The one-dimensional soft-Coulomb model of [H–Li–H]⁺

Four electrons on a continuous line repel by w(r) = 1/√(r² + 2.25), in atomic units. Fixed nuclei of charges 1, 3 and 1 at x = −2.25, −0.25 and 2.25 attract each with v(x) = −1/√((x + 2.25)² + 2.25) − 3/√((x + 0.25)² + 2.25) − 1/√((x − 2.25)² + 2.25). E is the lowest singlet. Nuclear repulsion is not included.

Bounds, including those on v and orbital energies, are rounded outwards (lower ones down, upper ones up). Gaps come from the printed numbers.

Cutting the line at ±12 with Neumann conditions can only lower E, and v ≥ −0.425 outside. With one, two, three or four electrons out there, their repulsion dropped and the rest bounded as below, the energy is at least −5.334 − 0.425 = −5.759, −4.270 − 2 × 0.425 = −5.120, −2.401 − 3 × 0.425 = −3.676 or −4 × 0.425 = −1.700. So a lower bound for |x| < 12 holds on the whole line, up to −5.759.

At the nuclei, v(−2.25) = −2/3 − 3/√6.25 − 1/√22.5 = −2.077, v(−0.25) = −1/√6.25 − 2 − 1/√8.5 = −2.743 and v(2.25) = −1/√22.5 − 3/√8.5 − 2/3 = −1.906. Inside the cuts, orbitals 1 to 5 have energies of at least −2.401, −1.857, −1.472, −1.133, −0.878. Dropping w gives E ≥ −2 × 2.401 − 2 × 1.857 = −8.516.

A preliminary trial state gives E ≤ −6.01. Bazley's inequality w ≥ P[P(w + c)⁻¹P]⁻¹P − c holds for any projection P and shift c > 0. If P keeps the orbital products with energy under the cutoff −6.01 + 6c, all others stay at or above −6.01, and a finite matrix gives the bound. Projected singly, the pairs in the orbitals (1,1,2,2), even or odd under exchange, would trade means for harmonic means:
pair | number | ⟨w⟩ | 1/⟨1/(w + 0.02)⟩ − 0.02
(1,1) even | 1 | 0.543 | 0.515
(1,2) odd | 3 | 0.452 − 0.063 ≈ 0.389 | 0.360
(1,2) even | 1 | 0.452 + 0.063 ≈ 0.515 | 0.480
(2,2) even | 1 | 0.430 | 0.364
First order is about −8.516 + 0.543 + 3 × 0.389 + 0.515 + 0.430 ≈ −5.861. The cutoff −5.89 keeps 92 singlets and gives −6.019. The best trial state's main configurations in the first eight orbitals have these uncertified weights.
orbitals | energy | in that matrix's lowest state | in the best trial state
(1,1,2,2) | −2 × 2.401 − 2 × 1.857 = −8.516 | 0.7735 | 0.7700
(1,1,2,4) | −2 × 2.401 − 1.857 − 1.133 = −7.792 | 0.1472 | 0.1488
(1,2,2,3) | −2.401 − 2 × 1.857 − 1.472 = −7.587 | 0.0431 | 0.0442
(1,1,3,3) | −2 × 2.401 − 2 × 1.472 = −7.746 | 0.0242 | 0.0243
(1,1,2,3) | −2 × 2.401 − 1.857 − 1.472 = −8.131 | 0.0052 | 0.0052
(1,1,4,4) | −2 × 2.401 − 2 × 1.133 = −7.068 | 0.0025 | 0.0026
(1,1,3,5) | −2 × 2.401 − 1.472 − 0.878 = −7.152 | 0.0012 | 0.0012
all others | – | 0.0031 | 0.0037

Rayleigh–Ritz with walls at ±12 gives upper bounds, and gaps are relative to w's effect, 2.50.
c | cutoff | Neumann states | lower | upper | gap | time
0.02 | −5.89 | 92 | −6.0190 | −6.0139 | 0.20% | 80 ms
0.15 | −5.11 | 251 | −6.0159 | −6.0142 | 0.068% | 0.12 s
0.3 | −4.21 | 639 | −6.01496 | −6.01440 | 0.022% | 0.29 s
So −6.01496 ≤ E ≤ −6.01440. Removing electrons in turn (the least spin is lowest, by Lieb–Mattis) leaves [H–Li–H]²⁺ in [−5.33307, −5.33292], costing 0.68133 to 0.68204, then [H–Li–H]³⁺ in [−4.26985, −4.26984], costing 1.06307 to 1.06323, then [H–Li–H]⁴⁺ in [−2.40031, −2.40030], costing 1.86953 to 1.86955.

Moving the three nuclei gives:
spacings | nuclear repulsion | that plus E
1, 1.5 | 3w(1) + 3w(1.5) + w(2.5) = 3.4213 | [−3.10594, −3.10513]
1.5, 2 | 3w(1.5) + 3w(2) + w(3.5) = 2.8768 | [−3.40430, −3.40364]
2, 2.5 | 3w(2) + 3w(2.5) + w(4.5) = 2.43981002 | [−3.57515, −3.57458]
2.5, 3 | 3w(2.5) + 3w(3) + w(5.5) = 2.0988 | [−3.6551, −3.6540]
3.5, 4 | 3w(3.5) + 3w(4) + w(7.5) = 1.6208 | [−3.68911, −3.68820]
The total falls at each step outwards.